Single positivity conditions for spinless fermions on a graph of six sites and six bonds

The c are fermion operators, and n = c†c. There are N particles. Enclose the lowest eigenvalue E₀ of
  (a) H = 6n₁n₂ + 6n₂n₃ + 6n₂n₄ + 6n₂n₅ + 6n₄n₅ + 6n₅n₆ + (c†₁c₂ + c†₂c₃ + c†₂c₄ + c†₂c₅ + c†₄c₅ + c†₅c₆ + h.c.); N = 4
  (b) H = 8n₁n₂ + 2n₂n₃ + 2n₂n₄ + 8n₂n₅ + 8n₄n₅ + 2n₅n₆ − (c†₁c₂ + c†₂c₃ − c†₂c₄ + c†₂c₅ + c†₄c₅ + c†₅c₆ + h.c.); N = 2

Bounds are rounded outwards (lower ones down, upper ones up). Percentages come from the rounded numbers as printed.

(a) H is unchanged by complex conjugation and the site permutation (1 3). Average the ground state over the group that these generate, and write ≃ between operators that then have equal means. Then H ≃ 4c†₁c₂ + 2c†₂c₄ + 2c†₂c₅ + 2c†₄c₅ + 2c†₅c₆ + 12n₁n₂ + 6n₂n₄ + 6n₂n₅ + 6n₄n₅ + 6n₅n₆. The aim is to write this as a constant plus positive multiples of operators P with ⟨P⟩ ≥ 0. Below, |A|² is A†A. The standard conditions D, Q and G are A†A for A made of cc, c†c† and c†c, while T1 and T2 are A†A + AA† for ccc and c†cc.

With inequalities on single sites and bonds, the operators are
  P₁ = Σn − 4 ≃ −4 + 2n₁ + n₂ + n₄ + n₅ + n₆ (mean 0)
  P₂ = (1 − n₁)(1 − n₂) = 1 − n₁ − n₂ + n₁n₂ (Q)
  P₃ = |n₁(1 − n₂) + 5c†₁c₂|² = n₁ + 25n₂ − 26n₁n₂ + (5c†₁c₂ + h.c.) ≃ n₁ + 25n₂ + 10c†₁c₂ − 26n₁n₂
  P₄ = n₂n₄ (D)
  P₅ = (1 − n₂)(1 − n₄) = 1 − n₂ − n₄ + n₂n₄ (Q)
  P₆ = |3n₂(1 − n₄) + c†₂c₄|² = 9n₂ + n₄ − 10n₂n₄ + (3c†₂c₄ + h.c.) ≃ 9n₂ + n₄ + 6c†₂c₄ − 10n₂n₄
  P₇ = |5n₂(1 − n₄) + c†₂c₄|² = 25n₂ + n₄ − 26n₂n₄ + (5c†₂c₄ + h.c.) ≃ 25n₂ + n₄ + 10c†₂c₄ − 26n₂n₄
  P₈ = n₂n₅ (D)
  P₉ = |n₂(1 − n₅) + c†₂c₅|² = n₂ + n₅ − 2n₂n₅ + (c†₂c₅ + h.c.) ≃ n₂ + n₅ + 2c†₂c₅ − 2n₂n₅
  P₁₀ = n₄n₅ (D)
  P₁₁ = (1 − n₄)(1 − n₅) = 1 − n₄ − n₅ + n₄n₅ (Q)
  P₁₂ = |n₄(1 − n₅) + 3c†₄c₅|² = n₄ + 9n₅ − 10n₄n₅ + (3c†₄c₅ + h.c.) ≃ n₄ + 9n₅ + 6c†₄c₅ − 10n₄n₅
  P₁₃ = (1 − n₅)(1 − n₆) = 1 − n₅ − n₆ + n₅n₆ (Q)
  P₁₄ = |5n₅(1 − n₆) + c†₅c₆|² = 25n₅ + n₆ − 26n₅n₆ + (5c†₅c₆ + h.c.) ≃ 25n₅ + n₆ + 10c†₅c₆ − 26n₅n₆
Then 120H ≃ 1320P₁ + 2688P₂ + 48P₃ + 806P₄ + 342P₅ + 35P₆ + 3P₇ + 960P₈ + 120P₉ + 64P₁₀ + 1056P₁₁ + 40P₁₂ + 1344P₁₃ + 24P₁₄ − 150, so E₀ ≥ −5/4 = −1.25.

Allowing triangles too, the new operators are
  P₁₅ = 1 − n₁
  P₁₆ = n₁n₂ (D)
  P₁₇ = |n₄(1 − n₅) + 5c†₄c₅|² = n₄ + 25n₅ − 26n₄n₅ + (5c†₄c₅ + h.c.) ≃ n₄ + 25n₅ + 10c†₄c₅ − 26n₄n₅
  P₁₈ = n₅n₆ (D)
  P₁₉ = n₂n₄n₅ + (1 − n₂)(1 − n₄)(1 − n₅) = 1 − n₂ − n₄ − n₅ + n₂n₄ + n₂n₅ + n₄n₅ (T1)
Then 5H ≃ 52P₁ + 92P₂ + 2P₃ + 16P₄ + P₇ + 5P₉ + 2P₁₀ + 14P₁₁ + 53P₁₃ + P₁₄ + 14P₁₅ + 20P₁₆ + P₁₇ + 3P₁₈ + 40P₁₉ − 5, so E₀ ≥ −1.

For an upper bound, take the product (unnormalized; a ket lists its sites' occupations, and its own creation operators stand in the order of those sites):
  |110⟩ − 7|101⟩ + |011⟩ on sites 1, 2 and 3, with ⟨c†₁c₂⟩ = ⟨c†₂c₃⟩ = −7/51, ⟨n₁n₂⟩ = ⟨n₂n₃⟩ = 1/51, ⟨n₂⟩ = 2/51
  |110⟩ − 6|101⟩ + |011⟩ on sites 4, 5 and 6, with ⟨c†₄c₅⟩ = ⟨c†₅c₆⟩ = −3/19, ⟨n₄⟩ = 37/38, ⟨n₅⟩ = 1/19, ⟨n₄n₅⟩ = ⟨n₅n₆⟩ = 1/38
The blocks are created one after another. Between two of them, hopping has mean 0, and densities are independent. This gives 4·(−7/51) + 4·(−3/19) = −1144/969 from the hopping and 12·(1/51) + 6·(2/51)·(37/38) + 6·(2/51)·(1/19) + 12·(1/38) = 256/323 from the interaction. So ⟨H⟩ = −376/969 ≤ −0.3880.

Hence −1 ≤ E₀ ≤ −0.3880, a gap of 52% of the energy that the trial state gains by hopping (1.181). Numerically (uncertified) E₀ ≈ −0.5390, so the lower bound has 75% of the slack.

(b) H is unchanged by complex conjugation. Average the ground state over the group that this generates, and write ≃ between operators that then have equal means. Then H ≃ −2c†₁c₂ − 2c†₂c₃ + 2c†₂c₄ − 2c†₂c₅ − 2c†₄c₅ − 2c†₅c₆ + 8n₁n₂ + 2n₂n₃ + 2n₂n₄ + 8n₂n₅ + 8n₄n₅ + 2n₅n₆.

With inequalities on single sites and bonds, the operators are
  P₁ = 2 − Σn (mean 0)
  P₂ = n₁n₂ (D)
  P₃ = |2n₁(1 − n₂) − c†₁c₂|² = 4n₁ + n₂ − 5n₁n₂ − (2c†₁c₂ + h.c.) ≃ 4n₁ + n₂ − 4c†₁c₂ − 5n₁n₂
  P₄ = n₂n₃ (D)
  P₅ = |n₂(1 − n₃) − 2c†₂c₃|² = n₂ + 4n₃ − 5n₂n₃ − (2c†₂c₃ + h.c.) ≃ n₂ + 4n₃ − 4c†₂c₃ − 5n₂n₃
  P₆ = n₂n₄ (D)
  P₇ = (1 − n₂)(1 − n₄) = 1 − n₂ − n₄ + n₂n₄ (Q)
  P₈ = |n₂(1 − n₄) + c†₂c₄|² = n₂ + n₄ − 2n₂n₄ + (c†₂c₄ + h.c.) ≃ n₂ + n₄ + 2c†₂c₄ − 2n₂n₄
  P₉ = |n₂(1 − n₄) + 2c†₂c₄|² = n₂ + 4n₄ − 5n₂n₄ + (2c†₂c₄ + h.c.) ≃ n₂ + 4n₄ + 4c†₂c₄ − 5n₂n₄
  P₁₀ = n₂n₅ (D)
  P₁₁ = (1 − n₂)(1 − n₅) = 1 − n₂ − n₅ + n₂n₅ (Q)
  P₁₂ = |n₂(1 − n₅) − c†₂c₅|² = n₂ + n₅ − 2n₂n₅ − (c†₂c₅ + h.c.) ≃ n₂ + n₅ − 2c†₂c₅ − 2n₂n₅
  P₁₃ = n₄n₅ (D)
  P₁₄ = |n₄(1 − n₅) − c†₄c₅|² = n₄ + n₅ − 2n₄n₅ − (c†₄c₅ + h.c.) ≃ n₄ + n₅ − 2c†₄c₅ − 2n₄n₅
  P₁₅ = n₅n₆ (D)
  P₁₆ = |n₅(1 − n₆) − 2c†₅c₆|² = n₅ + 4n₆ − 5n₅n₆ − (2c†₅c₆ + h.c.) ≃ n₅ + 4n₆ − 4c†₅c₆ − 5n₅n₆
Then 6H ≃ 12P₁ + 63P₂ + 3P₃ + 27P₄ + 3P₅ + 23P₆ + 2P₇ + 4P₈ + P₉ + 57P₁₀ + 3P₁₁ + 6P₁₂ + 60P₁₃ + 6P₁₄ + 27P₁₅ + 3P₁₆ − 29, so E₀ ≥ −29/6 ≥ −4.8334.

Allowing triangles too, the new operators are
  P₁₇ = n₄
  P₁₈ = (1 − n₁)(1 − n₂) = 1 − n₁ − n₂ + n₁n₂ (Q)
  P₁₉ = |n₁(1 − n₂) − c†₁c₂|² = n₁ + n₂ − 2n₁n₂ − (c†₁c₂ + h.c.) ≃ n₁ + n₂ − 2c†₁c₂ − 2n₁n₂
  P₂₀ = |n₂(1 − n₃) − c†₂c₃|² = n₂ + n₃ − 2n₂n₃ − (c†₂c₃ + h.c.) ≃ n₂ + n₃ − 2c†₂c₃ − 2n₂n₃
  P₂₁ = |n₅(1 − n₆) − c†₅c₆|² = n₅ + n₆ − 2n₅n₆ − (c†₅c₆ + h.c.) ≃ n₅ + n₆ − 2c†₅c₆ − 2n₅n₆
  P₂₂ = |c₂ + c₄ − c₅|² = n₂ + n₄ + n₅ + (c†₂c₄ − c†₂c₅ − c†₄c₅ + h.c.) ≃ n₂ + n₄ + n₅ + 2c†₂c₄ − 2c†₂c₅ − 2c†₄c₅
  P₂₃ = n₂n₄n₅ + (1 − n₂)(1 − n₄)(1 − n₅) = 1 − n₂ − n₄ − n₅ + n₂n₄ + n₂n₅ + n₄n₅ (T1)
Then 3H ≃ 3P₁ + 29P₂ + P₃ + 12P₄ + 3P₆ + 21P₁₀ + 21P₁₃ + 12P₁₅ + 3P₁₇ + 2P₁₈ + P₁₉ + 3P₂₀ + 3P₂₁ + 3P₂₂ + 3P₂₃ − 11, so E₀ ≥ −11/3 ≥ −3.6667.

For an upper bound, take the state:
  3|100100⟩ + 4|100010⟩ + 5|100001⟩ + 2|010100⟩ + 2|010010⟩ + 7|010001⟩ + 3|001100⟩ + 4|001010⟩ + 5|001001⟩ − |000110⟩ − 3|000101⟩ + |000011⟩ on sites 1, 2, 3, 4, 5 and 6, with ⟨c†₁c₂⟩ = ⟨c†₂c₃⟩ = 7/24, ⟨c†₂c₄⟩ = −23/168, ⟨c†₂c₅⟩ = 3/56, ⟨c†₄c₅⟩ = 25/168, ⟨c†₅c₆⟩ = 19/56, ⟨n₁n₂⟩ = ⟨n₂n₃⟩ = 0, ⟨n₂n₄⟩ = ⟨n₂n₅⟩ = 1/42, ⟨n₄n₅⟩ = ⟨n₅n₆⟩ = 1/168
This gives −4·(7/24) + 2·(−23/168) − 2·(3/56) − 2·(25/168) − 2·(19/56) = −53/21 from the hopping and 10·(1/42) + 10·(1/168) = 25/84 from the interaction. So ⟨H⟩ = −187/84 ≤ −2.2261.

Hence −3.6667 ≤ E₀ ≤ −2.2261, a gap of 57% of the energy that the trial state gains by hopping (2.524). Numerically E₀ ≈ −2.2472, so the lower bound has 99% of the slack.